Two-sided bounds for a Dirac particle in the exponential well

In the continuum in three dimensions (ħ = c = 1, unit mass), the radial Dirac equations are G′ + κG/r = (1 + E − V)F and F′ − κF/r = (1 − E + V)G, with V = −1.6e^(−0.2r). Bound the lowest level above −1 for κ = −3 (3d5/2), κ = 2 (3d3/2) and κ = −4 (4f7/2). Errors are relative to the binding energy 1 − E.

Bounds are rounded outwards (lower ones down, upper ones up). Errors come from the printed numbers.

Eliminating F shows that Q = ∫[(G′ + κG/r)²/(1 + E − V) + (1 − E + V)G²] dr vanishes on an eigenfunction. Its denominator is positive for E > −1, as V ≤ 0. Completing the square with any guess y(r) for −F/G gives Q ≥ ∫(1 + y²)(L − E)G² dr, where L = V + (1 − y² + y′ − 2κy/r)/(1 + y²). So E ≥ inf L. Since Q falls as E rises, any G with Q < 0 at a trial energy under 1 puts a level below it (Talman's minimax). Averages are taken in G². From a simple start, and with coefficients from convex optimization, each step adds the term that does best and can be rounded and proved in interval arithmetic, with near ties going to the shorter formula. A few of the others, picked by rank, are compared with it, using unrounded and uncertified optima. The tables give L at a few radii, the lower bound's error, and the time to round and prove it. Errors are measured from the middle of a validated node count's interval.

Take κ = −3 (3d5/2).
1. With y = 0.4, L = V + (0.84 + 2.4/r)/1.16 ≥ 0.519, tightest at r ≈ 3.7.
2. Adding r/√(25 + r²) removes 78% of the error. That gain would be 96% as large with r/(1 + r²) and 47% with r/(5 + r). With y = 0.09 + 0.438r/√(25 + r²), y′ + 6y/r = 0.54/r + 0.438(175 + 6r²)/(25 + r²)^(3/2) and L ≥ 0.563, tightest at r ≈ 3.4 and ∞.
3. Adding r e^(−0.05r) removes 86% of the error. That gain would be 92% as large with r/(2 + r) and 34% with r/(4 + r²). With y = 0.045 + 0.45r/√(25 + r²) + 0.01394r e^(−0.05r), y′ + 6y/r = 0.27/r + 0.45(175 + 6r²)/(25 + r²)^(3/2) + 0.000697(140 − r)e^(−0.05r) and L ≥ 0.5738, tightest at r ≈ 2.0 and 4.0.
4. Adding r e^(−0.2r) removes 98% of the error. That gain would be 73% as large with r/√(400 + r²) and 5.2% with r/(4 + r²). With y = 0.008 − 0.186r/√(25 + r²) + 0.097857r e^(−0.05r) + 0.090113r e^(−0.2r), y′ + 6y/r = 0.048/r − 0.186(175 + 6r²)/(25 + r²)^(3/2) + 0.00489285(140 − r)e^(−0.05r) + 0.0180226(35 − r)e^(−0.2r) and L ≥ 0.575558, tightest at r ≈ 1.7 and 4.1.
A node count gives 0.5755966 < E < 0.5755967.
step | L(2) | L(2.7) | L(4) | L(5.5) | L(8) | error | time
1 | 0.686 | 0.558 | 0.522 | 0.568 | 0.660 | 13% | 10 ms
2 | 0.586 | 0.568 | 0.566 | 0.583 | 0.622 | 3.0% | 90 ms
3 | 0.5738 | 0.5744 | 0.5738 | 0.5769 | 0.5909 | 0.42% | 0.2 s
4 | 0.575590 | 0.575613 | 0.575558 | 0.575608 | 0.575727 | 0.0091% | 0.4 s
G = r³ e^(−0.84r) has ⟨V⟩ ≈ −0.728082 and ⟨0.84²/(1.5802 − V)⟩ ≈ 0.308233, whose sum is below −0.4198, so E ≤ 0.5802 (1.1%). G = r³ e^(−1.08√(r² + 9)) has ⟨V⟩ ≈ −0.73882356 and ⟨(1.08r/√(9 + r²))²/(1.575654 − V)⟩ ≈ 0.31447650, whose sum is below −0.424346, so E ≤ 0.575654 (0.014%). The Schrödinger equation gives about 0.6065, rest mass included, which these bounds exclude even without the node count.

Take κ = 2 (3d3/2).
1. With y = −1.62/r + 0.2, y′ − 4y/r = 8.1/r² − 0.8/r and L ≥ 0.479, tightest at r ≈ 3.3.
2. Adding e^(−0.2r) removes 99% of the error. That gain would be 98% as large with r/(100 + r²). With y = −1.59/r + 0.535 − 0.65e^(−0.2r), y′ − 4y/r = 7.95/r² − 2.14/r + (2.6/r + 0.13)e^(−0.2r) and L ≥ 0.53934, tightest at r ≈ 2.1 and 4.5.
3. Adding r/(4 + r²) removes 70% of the error. That gain would be 78% as large with r e^(−2r). With y = −1.52/r + 0.5294 − 0.788e^(−0.2r) + 0.25214r/(4 + r²), y′ − 4y/r = 7.6/r² − 2.1176/r + 0.1576(20 + r)e^(−0.2r)/r − 0.25214(12 + 5r²)/(4 + r²)² and L ≥ 0.53973, tightest at r ≈ 1.4, 3.0 and 5.3.
A node count gives 0.5398972 < E < 0.5398973.
step | L(1) | L(2.4) | L(3.6) | L(5.1) | L(7) | error | time
1 | 0.773 | 0.517 | 0.483 | 0.548 | 0.654 | 13% | 80 ms
2 | 0.54447 | 0.53951 | 0.53965 | 0.53954 | 0.54342 | 0.12% | 0.2 s
3 | 0.54224 | 0.53985 | 0.53980 | 0.53974 | 0.54060 | 0.036% | 0.3 s
G = r³ e^(−0.87r) has ⟨V⟩ ≈ −0.747055 and ⟨(5/r − 0.87)²/(1.5443 − V)⟩ ≈ 0.291345, whose sum is below −0.4557, so E ≤ 0.5443 (0.96%). G = r³ e^(−1.07√(r² + 6.25)) has ⟨V⟩ ≈ −0.75893692 and ⟨(5/r − 1.07r/√(6.25 + r²))²/(1.53992 − V)⟩ ≈ 0.29885639, whose sum is below −0.46008, so E ≤ 0.53992 (0.0049%).

Take κ = −4 (4f7/2).
1. With y = 0.4, L = V + (0.84 + 3.2/r)/1.16 ≥ 0.686, tightest at r ≈ 4.7.
2. Adding r/(100 + r²) removes 95% of the error. That gain would be 99% as large with r e^(−0.1r). With y = 0.07 + 7.62r/(100 + r²), y′ + 8y/r = 0.56/r + 7.62(900 + 7r²)/(100 + r²)² and L ≥ 0.7223, tightest at r ≈ 5.9.
3. Adding e^(−0.2r) removes 76% of the error. That gain would be 93% as large with 1/(5 + r). With y = 0.397 + 2.64r/(100 + r²) − 0.3432e^(−0.2r), y′ + 8y/r = 3.176/r + 2.64(900 + 7r²)/(100 + r²)² + 0.06864(r − 40)e^(−0.2r)/r and L ≥ 0.72369, tightest at r ≈ 3.5 and 6.5.
A node count gives 0.7241195 < E < 0.7241196.
step | L(2) | L(3.6) | L(5) | L(6.8) | L(10) | error | time
1 | 1.031 | 0.712 | 0.687 | 0.719 | 0.783 | 14% | 20 ms
2 | 0.7299 | 0.7235 | 0.7229 | 0.7235 | 0.7452 | 0.66% | 0.2 s
3 | 0.7347 | 0.72371 | 0.72393 | 0.72372 | 0.72637 | 0.16% | 0.2 s
G = r⁴ e^(−0.85r) has ⟨V⟩ ≈ −0.588001 and ⟨0.85²/(1.7264 − V)⟩ ≈ 0.314288, whose sum is below −0.2736, so E ≤ 0.7264 (0.83%). G = r⁵ e^(−1.07r) has ⟨V⟩ ≈ −0.59882105 and ⟨(1/r − 1.07)²/(1.72414 − V)⟩ ≈ 0.32296097, whose sum is below −0.27586, so E ≤ 0.72414 (0.0074%).

Without the node counts, the best bounds above put E(2) − E(−3) between −0.03593 and −0.03563, which fixes the sign of this spin–orbit splitting, and E(−4) − E(2) between 0.18377 and 0.18441.